Driven two-mode Jaynes–Cummings model with a cross-Kerr term: lowest level of a sector

A doublet (σz = ±1, σ₊ = σ₋† = |↑⟩⟨↓|) couples to untruncated oscillators a and b. In units of a's quantum,
H = a†a + 1.25b†b + 0.25σz + 0.25a†a b†b + 0.2(abσ₊ + a†b†σ₋) + 0.25(σ₊ + σ₋).
Enclose the lowest energy E among the states that H connects to |0,0,↓⟩ (no quanta in a, none in b).

Bounds are rounded outwards (lower ones down, upper ones up). Gaps, misses and percentage errors come from the printed numbers.

abσ₊ annihilates |0,0,↓⟩, and σ₊ and a†b†σ₋ alternately generate |0,0,↓⟩, |0,0,↑⟩, |1,1,↓⟩, |1,1,↑⟩, |2,2,↓⟩, …. In this chain d(n) = ⟨n|H|n⟩ and β(n) = ⟨n−1|H|n⟩², counting sites from 0.
|j,j,↓⟩: d(2j) = j + 1.25j − 0.25 + 0.25j² = 0.25j² + 2.25j − 0.25, β(2j) = 0.04j².
|j,j,↑⟩: d(2j+1) = j + 1.25j + 0.25 + 0.25j² = 0.25j² + 2.25j + 0.25, β(2j+1) = 0.0625.
Thus d = −0.25, 0.25, 2.25, 2.75, 5.25, 5.75, 8.75, 9.25, … and β = 0, 0.0625, 0.04, 0.0625, 0.16, 0.0625, 0.36, 0.0625, ….

For any weight q > 0, a link can lower the energy by at most qψ(n)² + (β/q)ψ(n−1)², by a completed square. So H ≥ diag R, with R(n) = d(n) − q(n) − β(n+1)/q(n+1) and q(0) = 0. The weights q(2j) = 0.5j and q(2j+1) = 0.5 give
R(2j) = 0.25j² + 2.25j − 0.25 − 0.5j − 0.125 = 0.25j² + 1.75j − 0.375,
R(2j+1) = 0.25j² + 2.25j + 0.25 − 0.5 − 0.08(j+1) = 0.25j² + 2.17j − 0.33.
So R = −0.375, −0.33, 1.625, 2.09, 4.125, … and E ≥ R(0) = −0.375.

Now keep sites 0 to 3 exact. For the tail, q(2j) = 2.5j and q(2j+1) = 2.5 give
R(2j) = 0.25j² + 2.25j − 0.25 − 2.5j − 0.025 = 0.25j² − 0.25j − 0.275,
R(2j+1) = 0.25j² + 2.25j + 0.25 − 2.5 − 0.016(j+1) = 0.25j² + 2.234j − 2.266.
Beyond site 3, R(n) ≥ R(4) = 0.225 ≥ x = −0.356, so there the pivots of H − x, eliminated inwards by p(n) = d(n) − x − β(n+1)/p(n+1), are at least q(n). From q(4) = 5, rounding down:
p(3): 3.106 − 0.16/5 → 3.074
p(2): 2.606 − 0.0625/3.074 → 2.5856
p(1): 0.606 − 0.04/2.5856 → 0.5905
p(0): 0.106 − 0.0625/0.5905 → 0.0001
All are positive, so E ≥ −0.356. The state ψ = (50, −21, 2) has Σψ² = 2945 and Σdψ² = −625 + 110.25 + 9 = −505.75, and the links subtract 2(1050√0.0625 + 42√0.04) ≥ 541.8, so ⟨H⟩ ≤ (−505.75 − 541.8)/2945 ≤ −0.3557.

The coupling lowers the level by S = d(0) − E ≈ 0.106. Each row is a separate certificate, whose pivots keep more digits than the worked ones.
last site kept | lower (pivots) | upper (chain cut there) | gap/S | time
1 | −0.3560 | −0.3535 | 0.024 | 2 ms
2 | −0.355867 | −0.355843 | 2.3e-4 | 2 ms
3 | −0.35586200 | −0.35586180 | 1.9e-6 | 3 ms
4 | −0.3558619777 | −0.3558619768 | 8.5e-9 | 3 ms

The bound −0.375 misses by 18% of S, of which 45% is ⟨R⟩ − R(0) and 55% the dropped squares. Uncertified, ⟨a†a⟩ ≈ 9.15e-4, ⟨b†b⟩ ≈ 9.15e-4 and ⟨σz⟩ ≈ −0.696.

Second-order perturbation theory about site 0 gives −0.25 − 0.0625/0.5 ≈ −0.3750, which is too low by 18% of S. Fourth order adds (0.0625/0.5²)(0.0625/0.5 − 0.04/2.5) ≈ 0.0273, and the sum, −0.3477, is too high by 7.7% of S.

With the couplings scaled by λ, new round weights, and the miss and S taken from each row's upper bound:
λ | bound from the least R | E | its miss/S
0.25 | −0.28125 | [−0.25771, −0.25770] | 306%
0.5 | −0.28125 | [−0.27972, −0.27971] | 5.2%
1.5 | −0.4750 | [−0.4585, −0.4584] | 8.0%
2 | −0.6140 | [−0.5758, −0.5757] | 12%
3 | −0.8750 | [−0.8350, −0.8349] | 6.9%